Proving Temple's hypothesis for ¹A₁, ³A₁ and ³E₁ in LiH₆⁷⁺ (pentagonal bipyramid, R = 1.5 bohr)

Two electrons move in the continuum around fixed nuclei: Li and H(1) are the poles of a pentagonal bipyramid with every edge R, and H(2), H(3), H(4), H(5) and H(6) go round its equator, where R = 1.5. In atomic units Ĥ = h₁ + h₂ + 1/r₁₂, with h = −∇²/2 − 3/r_Li − 1/r_H(1) − 1/r_H(2) − 1/r_H(3) − 1/r_H(4) − 1/r_H(5) − 1/r_H(6). Energies omit the nuclear repulsion, 10·1/1.5 + 5·3/1.5 + 3/1.577 + 5·1/2.427 ≈ 20.629. The point group is C5v, with Li at (0, 0, 0.61), H(1) at (0, 0, −0.96) and H(2) at (1.28, 0, −0.18) and the others placed by symmetry. In each of the sectors ¹A₁ (totally symmetric), ³A₁ and ³E₁ (transforming like x), the levels are E₀ ≤ E₁ ≤ …, with each multiplet counted once. How much repulsion must a bound on E₁ keep for Temple's inequality to bound E₀?

Bounds are rounded outwards (lower ones and ρ down, upper ones up). Gaps and widths come from the printed numbers, and the gaps are rounded up.

For a normalized ψ of K symmetrized correlated Gaussians, λ = ⟨Ĥ⟩ is an upper bound and r = (Ĥ − λ)ψ is the residual. If λ < ρ ≤ E₁, then (Ĥ − E₀)(Ĥ − ρ) ≥ 0, which gives Temple's E₀ ≥ λ − ‖r‖²/(ρ − λ). Even with half its kinetic energy, h is certified to stay above −15.1. So with T the electrons' kinetic energy and any s > 0, Ĥ + c ≥ (T + s)/2 for c = 30.2 + s/2. Dividing the product by Ĥ + c discounts the residual's short wavelengths, and gives the weighted bound E₀ ≥ λ − μ(ρ + c)/(ρ − λ) for a certified μ ≥ 2⟨r|(T + s)⁻¹|r⟩. Both norms are rounded up far enough to cover the rounding of λ.

The states of h below −2.77 are counted by the eigenvalues above 1 of its Birman–Schwinger kernel. Expanding that in 1428 Sturmians, with a bound on the rest, shows that eigenvalue number 14 is at most 0.962, so there are only 13: 5×a₁ + 3×e₁ + e₂. Gaussian orbitals |i⟩ approximate those, and 3×a₁ + e₂ + e₁ more, marked °, allow for correlation. Bounds on their residuals prove h ≥ Σ eᵢ|i⟩⟨i| − 2.77(1 − P), where P projects on all 20. These are the main ones used below, with their radius about the centre of charge, their mean inverse distance from each kind of centre (which shows where they sit) and their e:

orbital | √⟨r²⟩ | ⟨1/r_Li⟩ | ⟨1/r_H(1)⟩ | ⟨1/r_H(2)⟩ | e
1a₁ | 0.792 | 2.92 | 0.68 | 0.69 | −8.536
2a₁ | 1.14 | 1.07 | 1.19 | 0.76 | −5.799
1e₁ | 1.30 | 0.86 | 0.70 | 0.78 | −5.233
3a₁ | 1.59 | 0.84 | 0.83 | 0.65 | −4.255
4a₁ | 1.6 | 0.83 | 0.93 | 0.57 | −3.766
2e₁ | 1.7 | 0.78 | 0.64 | 0.60 | −3.572
5a₁ | 2.1 | 0.75 | 0.64 | 0.52 | −3.178
3e₁ | 2.3 | 0.57 | 0.48 | 0.50 | −2.888
6a₁° | 1.8 | 1.01 | 0.70 | 0.64 | −2.264
7a₁° | 1.7 | 1.21 | 1.22 | 0.58 | −1.992
4e₁° | 1.7 | 1.17 | 0.59 | 0.64 | −1.972
8a₁° | 1.7 | 2.14 | 0.65 | 0.63 | −1.510

Without repulsion a configuration has its bare energy, the sum of its e. A state with an electron outside P is only known to lie above −8.536 − 2.77 = −11.306, a ceiling on every bound from these orbitals. Bazley's projection restores part of the repulsion: by Cauchy–Schwarz, 1/r₁₂ is at least the operator that is (Q r₁₂ Q)⁻¹ on a set Q of configurations and 0 elsewhere, so that replacement lowers every level. A bound is set either by an eigenvalue of the matrix inside Q or by something left outside. Q starts from the lowest two configurations. Each later step adds the lowest one outside if that holds the bound down, and otherwise the one that gains most at that step. The first few give a certificate: with their bare energies D on a diagonal and a rounded matrix M ≥ Q r₁₂ Q, completing squares in D + M⁻¹ − x leaves as many negative ones as there are eigenvalues below x. That is done with the exact M⁻¹ and shown rounded, without terms under 0.0005, and rounding M and x can leave it a little below the table's row for the same configurations. The conclusions use each table's last row, and not these short certificates. Each table also shows how far below λ the two bounds on E₀ fall with that ρ, rounded up.

¹A₁ has 8·9/2 (a₁⊗a₁) + 4·5/2 (e₁⊗e₁) + 2·3/2 (e₂⊗e₂) = 49 configurations. With K = 64 (39 s), λ = −15.418361, ‖r‖² = 1.01, s = 5, c = 32.7 and μ = 7.52×10⁻⁵.

added to Q | its bare energy | ρ set by | ρ | ρ − λ | Temple gap | weighted gap
nothing |  | 1a₁ 2a₁ | −14.335 | 1.083361 | 0.933 | 0.001275
(1a₁)² | −8.536 − 8.536 = −17.072 | 1a₁ 2a₁ | −14.335 | 1.083361 | 0.933 | 0.001275
1a₁ 2a₁ | −8.536 − 5.799 = −14.335 | Q's matrix | −13.526 | 1.892361 | 0.534 | 0.000762
1a₁ 5a₁ | −8.536 − 3.178 = −11.714 | Q's matrix | −13.498 | 1.920361 | 0.526 | 0.000752
1a₁ 8a₁° | −8.536 − 1.510 = −10.046 | Q's matrix | −13.476 | 1.942361 | 0.520 | 0.000745
1a₁ 4a₁ | −8.536 − 3.766 = −12.302 | Q's matrix | −13.459 | 1.959361 | 0.516 | 0.000739
1a₁ 7a₁° | −8.536 − 1.992 = −10.528 | Q's matrix | −13.439 | 1.979361 | 0.511 | 0.000732
all 49 |  | Q's matrix | −13.399 | 2.019361 | 0.501 | 0.000719

Dropping the repulsion already gives ρ > λ. For the first three, with x = −13.499:

rows of M | rows of M⁻¹, to four decimals | diagonal of D + M⁻¹ − x
0.755  −0.212  −0.090 | 1.4045  0.2445  0.0948 | −2.1685
−0.212  1.332  −0.295 | 0.2445  0.8175  0.1256 | −0.0185
−0.090  −0.295  2.095 | 0.0948  0.1256  0.4991 | 2.2841

The quadratic form is about 2.284(v₃ + 0.041v₁ + 0.055v₂)² − 2.172(v₁ − 0.110v₂)² + 0.0009v₂². Outside Q nothing is below 1a₁ 3a₁ at −12.791, so E₁ ≥ −13.499, against the table's −13.498.

³A₁ has 8·7/2 (a₁⊗a₁) + 4·3/2 (e₁⊗e₁) + 2·1/2 (e₂⊗e₂) = 35 configurations. With K = 128 (130 s), λ = −13.586262, ‖r‖² = 0.677, s = 10, c = 35.2 and μ = 2.39×10⁻⁵.

added to Q | its bare energy | ρ set by | ρ | ρ − λ | Temple gap | weighted gap
nothing |  | 1a₁ 3a₁ | −12.791 | 0.795262 | 0.852 | 0.000674
1a₁ 2a₁ | −8.536 − 5.799 = −14.335 | 1a₁ 3a₁ | −12.791 | 0.795262 | 0.852 | 0.000674
1a₁ 3a₁ | −8.536 − 4.255 = −12.791 | 1a₁ 4a₁ | −12.302 | 1.284262 | 0.528 | 0.000427
1a₁ 4a₁ | −8.536 − 3.766 = −12.302 | Q's matrix | −12.180 | 1.406262 | 0.482 | 0.000392
1a₁ 6a₁° | −8.536 − 2.264 = −10.800 | Q's matrix | −12.159 | 1.427262 | 0.475 | 0.000386
1a₁ 8a₁° | −8.536 − 1.510 = −10.046 | Q's matrix | −12.155 | 1.431262 | 0.474 | 0.000385
1e₁ 3e₁ | −5.233 − 2.888 = −8.121 | Q's matrix | −12.152 | 1.434262 | 0.473 | 0.000385
all 35 |  | Q's matrix | −12.137 | 1.449262 | 0.468 | 0.000381

Dropping the repulsion already gives ρ > λ. For the first three, with x = −12.18:

rows of M | rows of M⁻¹, to four decimals | diagonal of D + M⁻¹ − x
1.480  −0.016  −0.234 | 0.6910  0.0122  0.0959 | −1.4640
−0.016  1.634  −0.092 | 0.0122  0.6141  0.0349 | 0.0031
−0.234  −0.092  1.698 | 0.0959  0.0349  0.6040 | 0.4820

The quadratic form is about −1.464(v₁ − 0.008v₂ − 0.065v₃)² + 0.488(v₃ + 0.073v₂)² + 0.0006v₂². Outside Q nothing is below 1a₁ 5a₁ at −11.714, so E₁ ≥ −12.18.

³E₁ has 8·4 (a₁⊗e₁) + 4·2 (e₁⊗e₂) + 2·1/2 (e₂⊗e₂) = 41 configurations. With K = 128 (130 s), λ = −13.015185, ‖r‖² = 0.537, s = 10, c = 35.2 and μ = 2.90×10⁻⁵.

added to Q | its bare energy | ρ set by | ρ | ρ − λ | Temple gap | weighted gap
nothing |  | 1a₁ 2e₁ | −12.108 | 0.907185 | 0.592 | 0.000739
1a₁ 1e₁ | −8.536 − 5.233 = −13.769 | 1a₁ 2e₁ | −12.108 | 0.907185 | 0.592 | 0.000739
1a₁ 2e₁ | −8.536 − 3.572 = −12.108 | Q's matrix | −11.512 | 1.503185 | 0.358 | 0.000457
1a₁ 4e₁° | −8.536 − 1.972 = −10.508 | Q's matrix | −11.478 | 1.537185 | 0.350 | 0.000448
3a₁ 2e₁ | −4.255 − 3.572 = −7.827 | Q's matrix | −11.476 | 1.539185 | 0.349 | 0.000447
1e₁ 5a₁ | −5.233 − 3.178 = −8.411 | Q's matrix | −11.475 | 1.540185 | 0.349 | 0.000447
3a₁ 4e₁° | −4.255 − 1.972 = −6.227 | Q's matrix | −11.474 | 1.541185 | 0.349 | 0.000447
all 41 |  | Q's matrix | −11.465 | 1.550185 | 0.347 | 0.000445

Dropping the repulsion already gives ρ > λ. For the first three, with x = −11.479:

rows of M | rows of M⁻¹, to four decimals | diagonal of D + M⁻¹ − x
1.476  −0.212  −0.040 | 0.6928  0.0981  0.0450 | −1.5972
−0.212  1.722  −0.489 | 0.0981  0.6469  0.1904 | 0.0179
−0.040  −0.489  1.682 | 0.0450  0.1904  0.6510 | 1.6220

The quadratic form is about 1.622(v₃ + 0.028v₁ + 0.117v₂)² − 1.598(v₁ − 0.058v₂)² + 0.0009v₂². Outside Q nothing is below 1a₁ 3e₁ at −11.424, so E₁ ≥ −11.479, against the table's −11.478.

Below, E₀ is enclosed by λ and the smallest gap. Separate Ritz calculations bound E₁ from above. The width of E₀'s enclosure is given relative to the ionization energy (the ion's ground energy, from a separate trial function, less this level's upper bound: −8.535 + 15.418 = 6.883 for ¹A₁, −8.535 + 13.586 = 5.051 for ³A₁, −8.535 + 13.015 = 4.480 for ³E₁).

sector | leading configurations of E₀ → E₁ (uncertified) | E₀ | width | E₁ | E₁ − E₀
¹A₁ | (1a₁)² (95%) → 1a₁ 2a₁ (93%) | [−15.419080, −15.418361] | 0.010% | [−13.399, −13.316] | [2.019, 2.104]
³A₁ | 1a₁ 2a₁ (99%) → 1a₁ 3a₁ (98%) | [−13.586643, −13.586262] | 0.0075% | [−12.137, −12.111] | [1.449, 1.476]
³E₁ | 1a₁ 1e₁ (99%) → 1a₁ 2e₁ (98%) | [−13.015630, −13.015185] | 0.0099% | [−11.465, −11.423] | [1.550, 1.593]

The second Ritz value of ψ's Gaussians, −13.203 in ¹A₁, −12.070 in ³A₁ and −11.120 in ³E₁, is above E₁ and would be a false ρ. The lowest triplet is ³A₁, as the same methods give ³E₁ ≥ −13.015630, ³E₂ ≥ −11.781 and at least −11.306 in every other sector.